# Completing a square for each off-diagonal term: one C–C π bond and one C–C σ bond of cis-hex-3-ene-1,5-diyne with its C4–C5 bond stretched to 2.00 Å

cis-hex-3-ene-1,5-diyne (C₆H₄, SMILES C#C/C=C\C#C, with its heavy atoms numbered from the left), with its C4–C5 bond stretched from 1.41 to 2.00 Å. Bond lengths in Å: C5–C6 1.20. We keep 4 electrons in 4 atom-centred combinations of RHF/6-31G orbitals, and freeze the other 36. They are 1 = sp(C4→C5), 2 = sp(C5→C4), 3 = p(C5), 4 = p(C6). Only the Coulomb integrals (pp|qq) and the larger exchange integrals (pq|pq) are kept, and the mean field of the others is included in h.

H = Σ h_pq E_pq + ½ Σ (pq|rs) (E_pq E_rs − δ_qr E_ps), where E_pq = a†_p↑ a_q↑ + a†_p↓ a_q↓. It is defined by these rounded integrals, in units of 10 millihartree, with h_pq = h_qp and (pq|rs) = (qp|rs) = (rs|pq). Any others are zero.
h11 = −131, h22 = −182, h33 = −159, h44 = −120, h12 = −22, h34 = −18
(11|11) = 71, (11|22) = 39, (11|33) = 30, (11|44) = 18, (22|22) = 73, (22|33) = 59, (22|44) = 30, (33|33) = 64, (33|44) = 35, (44|44) = 63
(23|23) = 8

Proved bounds are rounded outwards, the gaps between them come from the printed numbers, and a number after “at most” is rounded up. Means, estimates and other approximate numbers below are rounded one at a time, so a list of them can miss its exact total in the last digit, and one that shows as zero may just be small. The bounds and gains that are used to compare choices come from unrounded coefficients, so a proof with rounded ones can differ from them. Choices that are combined are tuned again together, so their gains do not simply add.

The aim is to bound the lowest energy E with two up and two down electrons from below, by using the Cauchy–Schwarz inequality to trade every term that moves electrons for terms that only count them.

## A trial state

H is small enough to diagonalize numerically, so we use the ground state and its energy to choose a short trial state, allowing up to nine configurations and 30 determinants in all. For an upper bound, mix these configurations, where |02↑↓⟩ means a†_2↑ a†_2↓ a†_3↑ a†_4↓ acting on the vacuum, and so on:
φ1 = |↑↓↑↓⟩ − |↑↓↓↑⟩ − |↓↑↑↓⟩ + |↓↑↓↑⟩
φ2 = |02↑↓⟩ − |02↓↑⟩
φ3 = |20↑↓⟩ − |20↓↑⟩
φ4 = |↑↓20⟩ − |↓↑20⟩
φ5 = |↑↓02⟩ − |↓↑02⟩
φ6 = |0202⟩
φ7 = |0220⟩
φ8 = |2020⟩
φ9 = |2002⟩
The determinant |↑↓↑↓⟩ has the energy −131 − 182 − 159 − 120 + 39 + 30 + 18 + 59 + 30 + 35 = −381. By the Slater–Condon rules, the lower triangle of ⟨φi|H + 381|φj⟩ is
φ1: −16
φ2: −88, 32
φ3: −88, 0, 84
φ4: −72, 0, 0, 46
φ5: −72, 0, 0, 0, 52
φ6: 0, −36, 0, 0, −44, 33
φ7: 0, −36, 0, −44, 0, 0, 56
φ8: 0, 0, −36, −44, 0, 0, 0, 56
φ9: 0, 0, −36, 0, −44, 0, 0, 0, 85
Take ψ = 50 φ1 + 43 φ2 + 28 φ3 + 35 φ4 + 34 φ5 + 33 φ6 + 26 φ7 + 22 φ8 + 17 φ9. Then ⟨ψ|H + 381|ψ⟩ = −1353380 and ⟨ψ|ψ⟩ = 22566, so E ≤ −381 − 1353380/22566 ≤ −440.97.

## The terms to pay for

Write a1 = a_1↑ and b1 = a_1↓, x1 = a1†a1 and y1 = b1†b1 for their occupations, x1′ = 1 − x1, and so on. Let D be the part of H that is diagonal in these occupations. The ground state can be taken even or odd under reversing all spins. Then a term and its mirror image have the same mean, so we add their coefficients, and we average over each determinant and its mirror image. Measured from −381, D has the values
|↑↓↓↑⟩ −8, |↑20↓⟩ −5, |↑↓↑↓⟩ 0, |↑↑↓↓⟩ 0, |02↑↓⟩ 16, |↑2↓0⟩ 18, |↑↓20⟩ 23, |↑02↓⟩ 24, |↑↓02⟩ 26, |2↑0↓⟩ 32, |0202⟩ 33, |0↑2↓⟩ 35, |20↑↓⟩ 42, |2↑↓0⟩ 46, |↑0↓2⟩ 50, |0↑↓2⟩ 52, |2200⟩ 55, |2020⟩ 56, |0220⟩ 56, |2002⟩ 85, |0022⟩ 90

The amplitude of a single hop can depend on the other occupations. Wherever the hop can act, we can rewrite it by using x + x′ = 1 and the fixed numbers of electrons: the x add up to 2 and the y add up to 2. We choose the form whose pieces will be cheapest, which usually means factors that are rarely 1 in ψ:
a2†a1: −44 becomes −44 y1′ − 44 y1
a4†a3: −36 becomes −36 y3′ − 36 y3

The rest of H is then Σ t (X + X†), with these terms.

| term | X | t | 2t ⟨X⟩ in ψ |
| --- | --- | --- | --- |
| 1 | a2†b3†b2a3 | 8 | 0.00 |
| 2 | a3†b3†b2a2 | 8 | 0.00 |
| 3 | y1a2†a1 | −44 | −16.18 |
| 4 | y1′a2†a1 | −44 | −24.69 |
| 5 | y3a4†a3 | −36 | −16.70 |
| 6 | y3′a4†a3 | −36 | −16.89 |

## Choosing how to factor each term

If X = ±A†B, and α and β are positive with αβ ≥ t², then
α A†A + β B†B + t (X + X†) = (αA ± tB)†(αA ± tB)/α + (β − t²/α) B†B ≥ 0.
So the term can be traded for −α A†A − β B†B, which is diagonal. In a state where these two have the means p and q, the best ratio is α/β = q/p, and the trade costs 2|t| √(pq). We want the factoring with the smallest pq, among those with at most two fermion operators in each factor. To estimate p and q, use ψ, adding 0.001 to the probability of every determinant, without normalizing again, so that none is free.

Term 1, a2†b3†b2a3:
(b3a2)†(b2a3): ⟨x2y3⟩ ≈ 0.286 and ⟨x3y2⟩ ≈ 0.286, which costs about 4.58
−(b2†a2)†(b3†a3): ⟨x2y2′⟩ ≈ 0.3361 and ⟨x3y3′⟩ ≈ 0.3473, which costs about 5.47
(a3†a2)†(b3†b2): ⟨x2x3′⟩ ≈ 0.3042 and ⟨y2y3′⟩ ≈ 0.3042, which costs about 4.87
(b2†b3)†(a2†a3): ⟨y2′y3⟩ ≈ 0.233 and ⟨x2′x3⟩ ≈ 0.233, which costs about 3.73
−(a3†b3)†(a2†b2): ⟨x3′y3⟩ ≈ 0.3473 and ⟨x2′y2⟩ ≈ 0.3361, which costs about 5.47
(a3†b2†)†(a2†b3†): ⟨x3′y2′⟩ ≈ 0.219 and ⟨x2′y3′⟩ ≈ 0.219, which costs about 3.50
Take (a3†b2†)†(a2†b3†).

Term 3, y1a2†a1:
(b1a2)†(b1a1): ⟨x2y1⟩ ≈ 0.3361 and ⟨x1y1⟩ ≈ 0.1127, which costs about 17.13
−(a1†b1)†(a2†b1): ⟨x1′y1⟩ ≈ 0.3361 and ⟨x2′y1⟩ ≈ 0.1127, which costs about 17.13
(y1)†(a2†a1): ⟨y1⟩ ≈ 0.4488 and ⟨x1x2′⟩ ≈ 0.4428, which costs about 39.23
(a1†a2)†(y1): ⟨x1′x2⟩ ≈ 0.5812 and ⟨y1⟩ ≈ 0.4488, which costs about 44.94
Take (b1a2)†(b1a1).

Term 4, y1′a2†a1:
(b1†a2)†(b1†a1): ⟨x2y1′⟩ ≈ 0.251 and ⟨x1y1′⟩ ≈ 0.336, which costs about 25.56
−(a1†b1†)†(a2†b1†): ⟨x1′y1′⟩ ≈ 0.251 and ⟨x2′y1′⟩ ≈ 0.336, which costs about 25.56
(y1′)†(a2†a1): ⟨y1′⟩ ≈ 0.587 and ⟨x1x2′⟩ ≈ 0.443, which costs about 44.87
(a1†a2)†(y1′): ⟨x1′x2⟩ ≈ 0.5812 and ⟨y1′⟩ ≈ 0.5872, which costs about 51.41
Take (b1†a2)†(b1†a1).

## Balancing the squares

Factor the other terms by the same rule. The bound will be the lowest value of what is left of D, so no determinant may be lowered too far. Each proof is tuned with a small margin for rounding and a slight preference for small α and β, which can lower its bound a little. With the ratios that suit ψ, |2↑0↓⟩ would be left at about −96.7. Shifting the ratios numerically, to make the lowest value as high as possible, gives these.

| term | t | X | α A†A | β B†B | slack in ψ |
| --- | --- | --- | --- | --- | --- |
| 1 | 8 | (a3†b2†)†(a2†b3†) | 8 x3′y2′ | 8 x2′y3′ | 3.35 |
| 2 | 8 | (a2†b2†)†(a3†b3†) | 13.1 x2′y2′ | 4.89 x3′y3′ | 2.16 |
| 3 | −44 | (b1a2)†(b1a1) | 32.33 x2y1 | 59.9 x1y1 | 0.61 |
| 4 | −44 | (b1†a2)†(b1†a1) | 44 x2y1′ | 44 x1y1′ | 0.35 |
| 5 | −36 | (b3a4)†(b3a3) | 36 x4y3 | 36 x3y3 | 1.24 |
| 6 | −36 | (b3†a4)†(b3†a3) | 36 x4y3′ | 36 x3y3′ | 1.17 |

What is left of D is
|↑↓↓↑⟩ −82.165, |↑20↓⟩ −88.055, |↑↓↑↓⟩ −82.165, |↑↑↓↓⟩ −88, |02↑↓⟩ −64, |↑2↓0⟩ −60.165, |↑↓20⟩ −51.165, |↑02↓⟩ −65.1, |↑↓02⟩ −61.055, |2↑0↓⟩ −74.955, |0202⟩ −51.89, |0↑2↓⟩ −41, |20↑↓⟩ −75, |2↑↓0⟩ −56.065, |↑0↓2⟩ −47.1, |0↑↓2⟩ −32, |2200⟩ −42.12, |2020⟩ −53, |0220⟩ −24, |2002⟩ −44.89, |0022⟩ 4.9
Its lowest value gives E ≥ −381 − 88.055 = −469.055. That is at most 28.09 below the upper bound. The slacks in the table account for 8.88, and determinants that are left above the lowest for 19.20. Rounding accounts for the remaining 0.01.

## Looking for better squares

No ratios can do much better with these squares, because they can't rule out a mixture of determinants with about these probabilities, each including its mirror image, in which the terms lower the energy by as much as the squares allow:
|↑↑↓↓⟩ 1.000
These are rounded, and any under 0.000001 are left out, so they may not add up to exactly 1.

A new square can help only if it rules that mixture out.
- Another factoring can help only if its pq is smaller for the mixture.
- Putting 1 = a†a + aa† between A† and B, for any spin orbital, gives factors with one more fermion operator, which lower fewer determinants.
- A square of two products lets its term lower the energy, whatever its sign in ψ. If the term doesn't really lower the energy, add a third product that cancels the other two on ψ. Its cross terms change other terms' coefficients.

For each term, we scan all the other factorings, and all the ways to insert 1 just once in its present factoring, to find which cost least for the mixture. We also scan the terms' factors for a third product that cancels well. The candidates are the most promising few of each kind, judged by their costs and by the terms' signs in ψ.

With the best unrounded ratios, the squares so far give about −469.00. Here are the candidates that the scan picks, with costs from the unrounded probabilities, and each with the rise from that when all the ratios are balanced again (computed, not proved).
1. Insert x1 + x1′ in term 1, for (a3†b2†a1)†(a2†b3†a1) + (a1†a3†b2†)†(a1†a2†b3†). Its cost for the mixture goes from 8.00 to 0.00. Rise: 4.18.
2. Factor some of term 4 as −(a1†b1†)†(a2†b1†). Its cost for the mixture goes from 44.00 to 0.00. Rise: 15.56.
3. Insert x1 + x1′ in term 4, for −(a1†b1†a2)†(x1b1†). Its cost for the mixture goes from 44.00 to 0.00. Rise: 16.71.
4. Factor some of term 6 as −(a3†b3†)†(a4†b3†). Its cost for the mixture goes from 36.00 to 0.00. Rise: 2.88.
5. Insert x4 + x4′ in term 6, for −(x4b3†)†(a4†b3†a3). Its cost for the mixture goes from 36.00 to 0.00. Rise: 6.92.
We add them in turn, largest rise first, and keep up to four that each gain more than 0.03 plus 6% of the gap to the upper bound, both alone and on top of those already kept. If together they close less than 15% of that gap, we keep none.
Take candidate 3, for a bound of about −452.29.

What can't be ruled out now is a mixture of determinants with about these probabilities, each including its mirror image, in which the terms lower the energy by as much as the squares allow:
|↑↓↓↑⟩ 0.250, |↑↓↑↓⟩ 0.190, |02↑↓⟩ 0.078, |↑02↓⟩ 0.143, |2↑0↓⟩ 0.256, |0202⟩ 0.083
These are rounded, and any under 0.000001 are left out, so they may not add up to exactly 1.

With the best unrounded ratios, the squares so far give about −452.29. Here are the candidates that the scan picks, with costs from the unrounded probabilities, and each with the rise from that when all the ratios are balanced again (computed, not proved).
1. Factor some of term 3 as −(a1†b1)†(a2†b1). Its cost for the mixture goes from 26.29 to 21.22. Rise: 0.30.
2. Insert x2 + x2′ in term 3, for −(x2b1)†(a2†b1a1). Its cost for the mixture goes from 26.29 to 18.59. Rise: 2.10.
3. Factor some of term 5 as −(a3†b3)†(a4†b3). Its cost for the mixture goes from 15.63 to 9.79. Rise: 0.95.
4. Insert x4 + x4′ in term 5, for −(x4b3)†(a4†b3a3). Its cost for the mixture goes from 15.63 to 11.05. Rise: 0.95.
5. Insert y4 + y4′ in term 6, for (b3†b4a4)†(b3†b4a3) + (b3†b4†a4)†(b3†b4†a3). Its cost for the mixture goes from 16.84 to 10.55. Rise: 1.92.
Take candidate 2, for a bound of about −450.19.

We allow only two rounds, so we stop here.

## The improved proof

| term | t | X | α A†A | β B†B | slack in ψ |
| --- | --- | --- | --- | --- | --- |
| 1 | 8 | (a3†b2†)†(a2†b3†) | 8 x3′y2′ | 8 x2′y3′ | 3.35 |
| 2 | 8 | (a2†b2†)†(a3†b3†) | 9.66 x2′y2′ | 6.63 x3′y3′ | 2.09 |
| 3 | −44 | −(x2b1)†(a2†b1a1) | 30.54 x2y1 | 63.4 x1x2′y1 | 0.39 |
| 4 | −44 | −(a1†b1†a2)†(x1b1†) | 52.5 x1′x2y1′ | 36.88 x1y1′ | 0.08 |
| 5 | −36 | (b3a4)†(b3a3) | 24.98 x4y3 | 51.9 x3y3 | 0.05 |
| 6 | −36 | (b3†a4)†(b3†a3) | 42.9 x4y3′ | 30.21 x3y3′ | 0.34 |

What is left of D is
|↑↓↓↑⟩ −69.305, |↑20↓⟩ −66.79, |↑↓↑↓⟩ −69.305, |↑↑↓↓⟩ −62.995, |02↑↓⟩ −64.095, |↑2↓0⟩ −30.815, |↑↓20⟩ −62.61, |↑02↓⟩ −68.49, |↑↓02⟩ −65.24, |2↑0↓⟩ −51.05, |0202⟩ −69.03, |0↑2↓⟩ −55.64, |20↑↓⟩ −66.655, |2↑↓0⟩ −24.075, |↑0↓2⟩ −35.145, |0↑↓2⟩ −31.295, |2200⟩ 17.83, |2020⟩ −68.96, |0220⟩ −48.4, |2002⟩ −53.59, |0022⟩ 3.46
Its lowest value gives E ≥ −381 − 69.305 = −450.305. That is at most 9.34 below the upper bound. The slacks in the table account for 6.30, and determinants that are left above the lowest for 3.03. Rounding accounts for the remaining 0.01.

## Result

So, rounding outwards, −450.31 ≤ E ≤ −440.97 is proved for this Hamiltonian. The window is 9.34 wide (about 93 millihartree), against the 51.97 by which the upper bound lies below the lowest determinant. Diagonalizing in floating point gives E ≈ −441.35, which isn't part of the proof.

# The same method for one N–H σ bond and one lone pair of chloramine with its N–H3 and N–H4 bonds stretched to 1.60 Å

Chloramine (ClH₂N, SMILES NCl), with its N–H3 and N–H4 bonds stretched from 1.02 to 1.60 Å. We keep 4 electrons in 3 delocalized RHF/def2-SVP orbitals, named by their main parts, and freeze the other 22. Filled in the mean field: 1 = p(Cl) + sp(N→H3) + s(H3), 2 = p(Cl). Empty: 3 = sp(N→H3) − s(H3). Only the repulsion integrals that round to at least 30 millihartree in size are kept, and the mean field of the others is included in h.

H = Σ h_pq E_pq + ½ Σ (pq|rs) (E_pq E_rs − δ_qr E_ps), where E_pq = a†_p↑ a_q↑ + a†_p↓ a_q↓. It is defined by these rounded integrals, in units of 10 millihartree, with h_pq = h_qp and (pq|rs) = (qp|rs) = (rs|pq). Any others are zero.
h11 = −163, h22 = −146, h33 = −121, h12 = 1, h13 = −5, h23 = 3
(11|11) = 49, (11|22) = 32, (11|33) = 49, (22|22) = 46, (22|33) = 28, (33|33) = 56
(12|12) = 8, (13|13) = 15, (23|23) = 3
(11|12) = −8, (11|13) = 5, (22|12) = 7, (22|23) = −3, (33|12) = −11
(13|23) = −6

The aim is to bound the lowest energy E with two up and two down electrons from below, by using the Cauchy–Schwarz inequality to trade every term that moves electrons for terms that only count them.

## A trial state

H is small enough to diagonalize numerically, so we use the ground state and its energy to choose a short trial state, allowing up to nine configurations and 30 determinants in all. For an upper bound, mix these configurations, where |↑↓2⟩ means a†_1↑ a†_2↓ a†_3↑ a†_3↓ acting on the vacuum, and so on:
φ1 = |220⟩
φ2 = |022⟩
φ3 = |↑↓2⟩ − |↓↑2⟩
φ4 = |202⟩
The determinant |220⟩ has the energy −2·163 − 2·146 + 49 + 46 + 4·32 − 2·8 = −411. By the Slater–Condon rules, the lower triangle of ⟨φi|H + 411|φj⟩ is
φ1: 0
φ2: 15, 85
φ3: 12, −16, 184
φ4: 3, 8, −46, 114
Take ψ = 100 φ1 − 18 φ2 − 9 φ3 − 5 φ4. Then ⟨ψ|H + 411|ψ⟩ = −41190 and ⟨ψ|ψ⟩ = 10511, so E ≤ −411 − 41190/10511 ≤ −414.91.

## The terms to pay for

The ground state can be taken even or odd under reversing all spins. Then a term and its mirror image have the same mean, so we add their coefficients, and we average over each determinant and its mirror image. Measured from −411, D has the values
|220⟩ 0, |2↑↓⟩ 34, |↑2↓⟩ 39, |↑↓2⟩ 84, |022⟩ 85, |202⟩ 114

The amplitude of a single hop can depend on the other occupations. Wherever the hop can act, we can rewrite it by using x + x′ = 1 and the fixed numbers of electrons: the x′ add up to 1 and the y′ add up to 1. We choose the form whose pieces will be cheapest, which usually means factors that are rarely 1 in ψ:
a2†a1: 2 − 16 y1 + 14 y2 − 10 x3 − 22 y3 becomes −16 y1′ − 46 y2′ − 10 y3′
a3†a1: −10 + 10 y1 becomes −10 y1′
a3†a2: 6 − 6 y2 becomes 6 y2′

The rest of H is then Σ t (X + X†), with these terms.

| term | X | t | 2t ⟨X⟩ in ψ |
| --- | --- | --- | --- |
| 1 | a1†b2†b1a2 | 8 | 0.12 |
| 2 | a1†b3†b1a3 | 15 | 0.00 |
| 3 | a2†b2†b1a1 | 8 | 0.14 |
| 4 | a2†b3†b1a3 | −12 | 0.00 |
| 5 | a2†b3†b2a3 | 3 | 0.00 |
| 6 | a3†b3†b1a1 | 15 | −5.14 |
| 7 | a3†b3†b1a2 | −12 | −2.05 |
| 8 | a3†b3†b2a2 | 3 | −0.29 |
| 9 | y1′a2†a1 | −16 | −0.49 |
| 10 | y2′a2†a1 | −46 | −0.39 |
| 11 | y3′a2†a1 | −10 | 0.00 |
| 12 | y1′a3†a1 | −10 | 0.00 |
| 13 | y2′a3†a2 | 6 | 0.00 |

## Choosing how to factor each term

Term 3, a2†b2†b1a1:
(b2a2)†(b1a1): ⟨x2y2⟩ ≈ 0.986 and ⟨x1y1⟩ ≈ 0.958, which costs about 15.55
−(b1†a2)†(b2†a1): ⟨x2y1′⟩ ≈ 0.0328 and ⟨x1y2′⟩ ≈ 0.0044, which costs about 0.19
(a1†a2)†(b2†b1): ⟨x1′x2⟩ ≈ 0.042 and ⟨y1y2′⟩ ≈ 0.013, which costs about 0.37
(b1†b2)†(a2†a1): ⟨y1′y2⟩ ≈ 0.042 and ⟨x1x2′⟩ ≈ 0.013, which costs about 0.37
−(a1†b2)†(a2†b1): ⟨x1′y2⟩ ≈ 0.0328 and ⟨x2′y1⟩ ≈ 0.0044, which costs about 0.19
(a1†b1†)†(a2†b2†): ⟨x1′y1′⟩ ≈ 0.0318 and ⟨x2′y2′⟩ ≈ 0.0034, which costs about 0.17
Take (a1†b1†)†(a2†b2†).

Term 6, a3†b3†b1a1:
(b3a3)†(b1a1): ⟨x3y3⟩ ≈ 0.0526 and ⟨x1y1⟩ ≈ 0.9578, which costs about 6.73
−(b1†a3)†(b3†a1): ⟨x3y1′⟩ ≈ 0.0405 and ⟨x1y3′⟩ ≈ 0.9534, which costs about 5.90
(a1†a3)†(b3†b1): ⟨x1′x3⟩ ≈ 0.0415 and ⟨y1y3′⟩ ≈ 0.9544, which costs about 5.97
(b1†b3)†(a3†a1): ⟨y1′y3⟩ ≈ 0.0415 and ⟨x1x3′⟩ ≈ 0.9544, which costs about 5.97
−(a1†b3)†(a3†b1): ⟨x1′y3⟩ ≈ 0.0405 and ⟨x3′y1⟩ ≈ 0.9534, which costs about 5.90
(a1†b1†)†(a3†b3†): ⟨x1′y1′⟩ ≈ 0.0318 and ⟨x3′y3′⟩ ≈ 0.9524, which costs about 5.22
Take (a1†b1†)†(a3†b3†).

Term 7, a3†b3†b1a2:
(b3a3)†(b1a2): ⟨x3y3⟩ ≈ 0.0526 and ⟨x2y1⟩ ≈ 0.9631, which costs about 5.40
−(b1†a3)†(b3†a2): ⟨x3y1′⟩ ≈ 0.0405 and ⟨x2y3′⟩ ≈ 0.9534, which costs about 4.72
(a2†a3)†(b3†b1): ⟨x2′x3⟩ ≈ 0.0131 and ⟨y1y3′⟩ ≈ 0.9544, which costs about 2.68
(b1†b3)†(a3†a2): ⟨y1′y3⟩ ≈ 0.0415 and ⟨x2x3′⟩ ≈ 0.9544, which costs about 4.78
−(a2†b3)†(a3†b1): ⟨x2′y3⟩ ≈ 0.0121 and ⟨x3′y1⟩ ≈ 0.9534, which costs about 2.58
(a2†b1†)†(a3†b3†): ⟨x2′y1′⟩ ≈ 0.00871 and ⟨x3′y3′⟩ ≈ 0.95238, which costs about 2.19
Take (a2†b1†)†(a3†b3†).

Term 10, y2′a2†a1:
(b2†a2)†(b2†a1): ⟨x2y2′⟩ ≈ 0.0097 and ⟨x1y2′⟩ ≈ 0.0044, which costs about 0.60
−(a1†b2†)†(a2†b2†): ⟨x1′y2′⟩ ≈ 0.0087 and ⟨x2′y2′⟩ ≈ 0.0034, which costs about 0.50
(y2′)†(a2†a1): ⟨y2′⟩ ≈ 0.013 and ⟨x1x2′⟩ ≈ 0.013, which costs about 1.20
(a1†a2)†(y2′): ⟨x1′x2⟩ ≈ 0.04153 and ⟨y2′⟩ ≈ 0.01308, which costs about 2.14
Take −(a1†b2†)†(a2†b2†).

## Balancing the squares

Factor the other terms by the same rule. With the ratios that suit ψ, |202⟩ would be left at about −38.0. Shifting the ratios numerically, to make the lowest value as high as possible, gives these.

| term | t | X | α A†A | β B†B | slack in ψ |
| --- | --- | --- | --- | --- | --- |
| 1 | 8 | (a2†b1†)†(a1†b2†) | 8 x2′y1′ | 8 x1′y2′ | 0.25 |
| 2 | 15 | (a3†b1†)†(a1†b3†) | 15 x3′y1′ | 15 x1′y3′ | 0.00 |
| 3 | 8 | (a1†b1†)†(a2†b2†) | 3.45 x1′y1′ | 18.6 x2′y2′ | 0.29 |
| 4 | −12 | (a3†b1†)†(a2†b3†) | 5.74 x3′y1′ | 25.1 x2′y3′ | 0.00 |
| 5 | 3 | (a3†b2†)†(a2†b3†) | 3 x3′y2′ | 3 x2′y3′ | 0.00 |
| 6 | 15 | (a1†b1†)†(a3†b3†) | 74.4 x1′y1′ | 3.03 x3′y3′ | 0.04 |
| 7 | −12 | (a2†b1†)†(a3†b3†) | 100 x2′y1′ | 1.44 x3′y3′ | 0.09 |
| 8 | 3 | (a2†b2†)†(a3†b3†) | 34 x2′y2′ | 0.27 x3′y3′ | 0.05 |
| 9 | −16 | −(a1†b1†)†(a2†b1†) | 9.49 x1′y1′ | 27 x2′y1′ | 0.01 |
| 10 | −46 | −(a1†b2†)†(a2†b2†) | 33.33 x1′y2′ | 63.5 x2′y2′ | 0.01 |
| 11 | −10 | −(a1†b3†)†(a2†b3†) | 4.79 x1′y3′ | 20.9 x2′y3′ | 0.00 |
| 12 | −10 | −(a1†b1†)†(a3†b1†) | 2.15 x1′y1′ | 46.6 x3′y1′ | 0.07 |
| 13 | 6 | −(a2†b2†)†(a3†b2†) | 1.44 x2′y2′ | 25.1 x3′y2′ | 0.00 |

What is left of D is
|220⟩ −4.74, |2↑↓⟩ −4.55, |↑2↓⟩ −4.565, |↑↓2⟩ −4.165, |022⟩ −4.49, |202⟩ −3.54
Its lowest value gives E ≥ −411 − 4.74 = −415.74. That is at most 0.83 below the upper bound. The slacks in the table account for 0.81, and determinants that are left above the lowest for 0.02.

## Looking for better squares

No ratios can do much better with these squares, because they can't rule out a mixture of determinants with about these probabilities, each including its mirror image, in which the terms lower the energy by as much as the squares allow:
|220⟩ 0.926, |2↑↓⟩ 0.00077, |↑2↓⟩ 0.0034, |↑↓2⟩ 0.026, |022⟩ 0.037, |202⟩ 0.0068
These are rounded, and any under 0.000001 are left out, so they may not add up to exactly 1.

With the best unrounded ratios, the squares so far give about −415.70. Here are the candidates that the scan picks, with costs from the unrounded probabilities, and each with the rise from that when all the ratios are balanced again (computed, not proved).
1. Factor some of term 1 as −(b1†a1)†(b2†a2). Its cost for the mixture goes from 0.21 to 0.23. Rise: 0.00.
2. Factor some of term 3 as −(b1†a2)†(b2†a1). Its cost for the mixture goes from 0.26 to 0.27. Rise: 0.00.
3. Square a1†b1† + a2†b2† + 2.6 a1†b2† for term 3. That term's full cost for the mixture is 0.26, and it contributes 0.14 in ψ. Rise: 0.32.
4. Square a1†b1† + a2†b1† + a1†b2† for term 9. That term's full cost for the mixture is 0.71, and it contributes −0.49 in ψ. Rise: 0.35.
5. Square a1†b2† + a2†b2† + 0.22 a1†b1† for term 10. That term's full cost for the mixture is 0.87, and it contributes −0.39 in ψ. Rise: 0.40.
Take candidates 4 and 5, for a bound of about −415.13.

We scan again, and try four candidates, but none raises the bound by as much as 0.01 (computed, not proved).

## The improved proof

With |A|² = A†A, subtract
36.4|a1†b2† + a2†b2† + 0.22 a1†b1†|², which takes 36.4 x1′y2′ + 36.4 x2′y2′ + 1.76176 x1′y1′ from D
4|a1†b1† + a2†b1† + a1†b2†|², which takes 4 x1′y1′ + 4 x2′y1′ + 4 x1′y2′ from D
That leaves t = 4 for term 1, t = −0.008 for term 3, t = 0.008 for term 9 and t = −9.6 for term 10.

| term | t | X | α A†A | β B†B | slack in ψ |
| --- | --- | --- | --- | --- | --- |
| 1 | 4 | (a2†b1†)†(a1†b2†) | 4 x2′y1′ | 4 x1′y2′ | 0.12 |
| 2 | 15 | (a3†b1†)†(a1†b3†) | 15 x3′y1′ | 15 x1′y3′ | 0.00 |
| 3 | −0.008 | (a1†b1†)†(a2†b2†) | 0.01 x1′y1′ | 0.02 x2′y2′ | 0.00 |
| 4 | −12 | (a3†b1†)†(a2†b3†) | 5.08 x3′y1′ | 28.4 x2′y3′ | 0.00 |
| 5 | 3 | (a3†b2†)†(a2†b3†) | 3 x3′y2′ | 3 x2′y3′ | 0.00 |
| 6 | 15 | (a1†b1†)†(a3†b3†) | 80.9 x1′y1′ | 2.79 x3′y3′ | 0.01 |
| 7 | −12 | (a2†b1†)†(a3†b3†) | 118 x2′y1′ | 1.23 x3′y3′ | 0.02 |
| 8 | 3 | (a2†b2†)†(a3†b3†) | 59 x2′y2′ | 0.16 x3′y3′ | 0.01 |
| 9 | 0.008 | −(a1†b1†)†(a2†b1†) | 0.01 x1′y1′ | 0.01 x2′y1′ | 0.00 |
| 10 | −9.6 | −(a1†b2†)†(a2†b2†) | 4.76 x1′y2′ | 19.4 x2′y2′ | 0.00 |
| 11 | −10 | −(a1†b3†)†(a2†b3†) | 4.24 x1′y3′ | 23.6 x2′y3′ | 0.00 |
| 12 | −10 | −(a1†b1†)†(a3†b1†) | 2.15 x1′y1′ | 46.7 x3′y1′ | 0.07 |
| 13 | 6 | −(a2†b2†)†(a3†b2†) | 2.02 x2′y2′ | 17.9 x3′y2′ | 0.00 |

What is left of D is
|220⟩ −4.18, |2↑↓⟩ −3.95, |↑2↓⟩ −4.01, |↑↓2⟩ −3.585, |022⟩ −3.83176, |202⟩ −2.84
Its lowest value gives E ≥ −411 − 4.18 = −415.18. That is at most 0.27 below the upper bound. The slacks in the table account for 0.23, the squares of three products for 0.00, and determinants that are left above the lowest for 0.02. Rounding accounts for the remaining 0.02.

## Result

So −415.18 ≤ E ≤ −414.91 is proved for this Hamiltonian. The window is 0.27 wide (about 2.7 millihartree), against the 3.91 by which the upper bound lies below the lowest determinant. Diagonalizing in floating point gives E ≈ −414.95, which isn't part of the proof.